Bazley's projection for a perturbed oscillator in three dimensions

(a) A particle in three dimensions has H = −∇² + V with V = V₀ + P, V₀ = 4r² and P = 4/(r⁴ + r² + 1) (ħ²/2m = 1). E₀ is its lowest energy. Bound E₀ from below using only matrix elements of 1/P.
(b) E₀ is its lowest energy with angular momentum ℓ = 1. The rest is as in (a).
(c) E₀ is its lowest energy with angular momentum ℓ = 2. The rest is as in (a).

Bounds are rounded outwards (lower ones down, upper ones up). Gaps and percentages come from the rounded numbers as printed.

(a) The ground state has no node, so work among radial states. Here ∇²ψ = ψ″ + 2ψ′/r, with weight r².

With V₀ alone the levels are eₙ = 2(4n + 3), so E₀ ≥ 6. As P > 0, Cauchy–Schwarz gives P ≥ Σ|φᵢ⟩(M⁻¹)ᵢⱼ⟨φⱼ| over the first few eigenfunctions, with Mᵢⱼ = (φᵢ, φⱼ/P). This leaves all other levels unmoved. Here 1/P = r⁴/4 + r²/4 + 1/4. In units of ‖φ₀‖², integrals are averages over e^(−2r²), with ⟨rⁿ⁺²⟩/⟨rⁿ⟩ = (n + 3)/4.

Start with φ₀ = e^(−r²):
  M₀₀ = ⟨1/4 + r²/4 + r⁴/4⟩ = 1/4 + 3/16 + 15/64 = 43/64
The lowest level moves to 6 + 64/43 = 322/43, which is under e₁ = 14 and so bounds E₀.

Add φ₁ = (1 − 4r²/3)e^(−r²), of energy 14 and squared norm 2/3:
  M₀₁ = ⟨1/4 − r²/12 − r⁴/12 − r⁶/3⟩ = 1/4 − 1/16 − 5/64 − 35/64 = −7/16
  M₁₁ = ⟨1/4 − 5r²/12 + r⁴/36 − 2r⁶/9 + 4r⁸/9⟩ = 1/4 − 5/16 + 5/192 − 35/96 + 105/64 = 119/96
On this span the operator is diag(e) + M⁻¹diag(‖φ‖²) = [[4466/563, 256/563], [384/563, 57926/3941]]. Its characteristic equation 3941E² − 89188E + 458276 = 0 has no root below 7.886, which is under e₂ = 22 and so bounds E₀.

Upper bound. Take ψ = (1 + r² + r⁴)φ with φ = e^(−7r²/4), where the prefactor cancels the denominator of P. Averaging over the normalized φ², ⟨rⁿ⁺²⟩/⟨rⁿ⟩ = (n + 3)/7, so ⟨r²⟩ = 3/7, ⟨r⁴⟩ = 15/49, ⟨r⁶⟩ = 15/49, ⟨r⁸⟩ = 135/343 and ⟨r¹⁰⟩ = 1485/2401. Then
  norm = ⟨r⁸ + 2r⁶ + 3r⁴ + 2r² + 1⟩ = 135/343 + 30/49 + 45/49 + 6/7 + 1 = 1297/343
  kinetic = ⟨49r¹⁰/4 − 7r⁸/2 + 43r⁶/4 − 3r⁴/2 + 9r²/4⟩ = 1485/196 − 135/98 + 645/196 − 45/98 + 27/28 = 1959/196
  potential = ⟨4r¹⁰ + 8r⁸ + 12r⁶ + 12r⁴ + 8r² + 4⟩ = 5940/2401 + 1080/343 + 180/49 + 180/49 + 24/7 + 4 = 48976/2401
and E₀ ≤ (1959/196 + 48976/2401)/(1297/343) < 8.038.

So 7.886 ≤ E₀ ≤ 8.038, a gap of 7.7% of the shift that P causes (1.98). Numerically (uncertified) E₀ ≈ 7.9787. On the same scale the lower bounds 6.000, 7.488 and 7.886 miss it by 100%, 25% and 4.7%, and the upper by 3.0%.

(b) Writing ψ = rYf(r), with Y a spherical harmonic, makes f a radial function in 5 dimensions, with ∇²f = f″ + 4f′/r and weight r⁴.

With V₀ alone the levels are eₙ = 2(4n + 5), so E₀ ≥ 10. Here 1/P = r⁴/4 + r²/4 + 1/4. In units of ‖φ₀‖², integrals are averages over e^(−2r²), with ⟨rⁿ⁺²⟩/⟨rⁿ⟩ = (n + 5)/4.

Start with φ₀ = e^(−r²):
  M₀₀ = ⟨1/4 + r²/4 + r⁴/4⟩ = 1/4 + 5/16 + 35/64 = 71/64
The lowest level moves to 10 + 64/71 = 774/71, which is under e₁ = 18 and so bounds E₀.

Add φ₁ = (1 − 4r²/5)e^(−r²), of energy 18 and squared norm 2/5:
  M₀₁ = ⟨1/4 + r²/20 + r⁴/20 − r⁶/5⟩ = 1/4 + 1/16 + 7/64 − 63/64 = −9/16
  M₁₁ = ⟨1/4 − 3r²/20 + r⁴/100 − 6r⁶/25 + 4r⁸/25⟩ = 1/4 − 3/16 + 7/320 − 189/160 + 693/320 = 171/160
On this span the operator is diag(e) + M⁻¹diag(‖φ‖²) = [[11106/989, 256/989], [640/989, 164762/8901]]. Its characteristic equation 8901E² − 264716E + 1848708 = 0 has no root below 11.2, which is under e₂ = 26 and so bounds E₀.

Upper bound. Take f = (1 + r² + r⁴)φ with φ = e^(−7r²/4), where the prefactor cancels the denominator of P. Averaging over the normalized φ², ⟨rⁿ⁺²⟩/⟨rⁿ⟩ = (n + 5)/7, so ⟨r²⟩ = 5/7, ⟨r⁴⟩ = 5/7, ⟨r⁶⟩ = 45/49, ⟨r⁸⟩ = 495/343 and ⟨r¹⁰⟩ = 6435/2401. Then
  norm = ⟨r⁸ + 2r⁶ + 3r⁴ + 2r² + 1⟩ = 495/343 + 90/49 + 15/7 + 10/7 + 1 = 2693/343
  kinetic = ⟨49r¹⁰/4 − 7r⁸/2 + 43r⁶/4 − 3r⁴/2 + 9r²/4⟩ = 6435/196 − 495/98 + 1935/196 − 15/14 + 45/28 = 7485/196
  potential = ⟨4r¹⁰ + 8r⁸ + 12r⁶ + 12r⁴ + 8r² + 4⟩ = 25740/2401 + 3960/343 + 540/49 + 60/7 + 40/7 + 4 = 123824/2401
and E₀ ≤ (7485/196 + 123824/2401)/(2693/343) < 11.433.

So 11.200 ≤ E₀ ≤ 11.433, a gap of 18% of the shift that P causes (1.31). Numerically (uncertified) E₀ ≈ 11.3102. On the same scale the lower bounds 10.000, 10.901 and 11.200 miss it by 100%, 31% and 8.4%, and the upper by 9.4%.

(c) Writing ψ = r²Yf(r), with Y a spherical harmonic, makes f a radial function in 7 dimensions, with ∇²f = f″ + 6f′/r and weight r⁶.

With V₀ alone the levels are eₙ = 2(4n + 7), so E₀ ≥ 14. Here 1/P = r⁴/4 + r²/4 + 1/4. In units of ‖φ₀‖², integrals are averages over e^(−2r²), with ⟨rⁿ⁺²⟩/⟨rⁿ⟩ = (n + 7)/4.

Start with φ₀ = e^(−r²):
  M₀₀ = ⟨1/4 + r²/4 + r⁴/4⟩ = 1/4 + 7/16 + 63/64 = 107/64
The lowest level moves to 14 + 64/107 = 1562/107, which is under e₁ = 22 and so bounds E₀.

Add φ₁ = (1 − 4r²/7)e^(−r²), of energy 22 and squared norm 2/7:
  M₀₁ = ⟨1/4 + 3r²/28 + 3r⁴/28 − r⁶/7⟩ = 1/4 + 3/16 + 27/64 − 99/64 = −11/16
  M₁₁ = ⟨1/4 − r²/28 + 9r⁴/196 − 10r⁶/49 + 4r⁸/49⟩ = 1/4 − 1/16 + 81/448 − 495/224 + 1287/448 = 33/32
On this span the operator is diag(e) + M⁻¹diag(‖φ‖²) = [[3454/233, 256/1631], [128/233, 401550/17941]]. Its characteristic equation 17941E² − 667508E + 5951044 = 0 has no root below 14.812, which is under e₂ = 30 and so bounds E₀.

Upper bound. Take f = (1 + r² + r⁴)φ with φ = e^(−7r²/4), where the prefactor cancels the denominator of P. Averaging over the normalized φ², ⟨rⁿ⁺²⟩/⟨rⁿ⟩ = (n + 7)/7, so ⟨r²⟩ = 1, ⟨r⁴⟩ = 9/7, ⟨r⁶⟩ = 99/49, ⟨r⁸⟩ = 1287/343 and ⟨r¹⁰⟩ = 19305/2401. Then
  norm = ⟨r⁸ + 2r⁶ + 3r⁴ + 2r² + 1⟩ = 1287/343 + 198/49 + 27/7 + 2 + 1 = 5025/343
  kinetic = ⟨49r¹⁰/4 − 7r⁸/2 + 43r⁶/4 − 3r⁴/2 + 9r²/4⟩ = 19305/196 − 1287/98 + 4257/196 − 27/14 + 9/4 = 21051/196
  potential = ⟨4r¹⁰ + 8r⁸ + 12r⁶ + 12r⁴ + 8r² + 4⟩ = 77220/2401 + 10296/343 + 1188/49 + 108/7 + 8 + 4 = 273360/2401
and E₀ ≤ (21051/196 + 273360/2401)/(5025/343) < 15.103.

So 14.812 ≤ E₀ ≤ 15.103, a gap of 32% of the shift that P causes (0.901). Numerically (uncertified) E₀ ≈ 14.9008. On the same scale the lower bounds 14.000, 14.598 and 14.812 miss it by 100%, 34% and 9.9%, and the upper by 22%.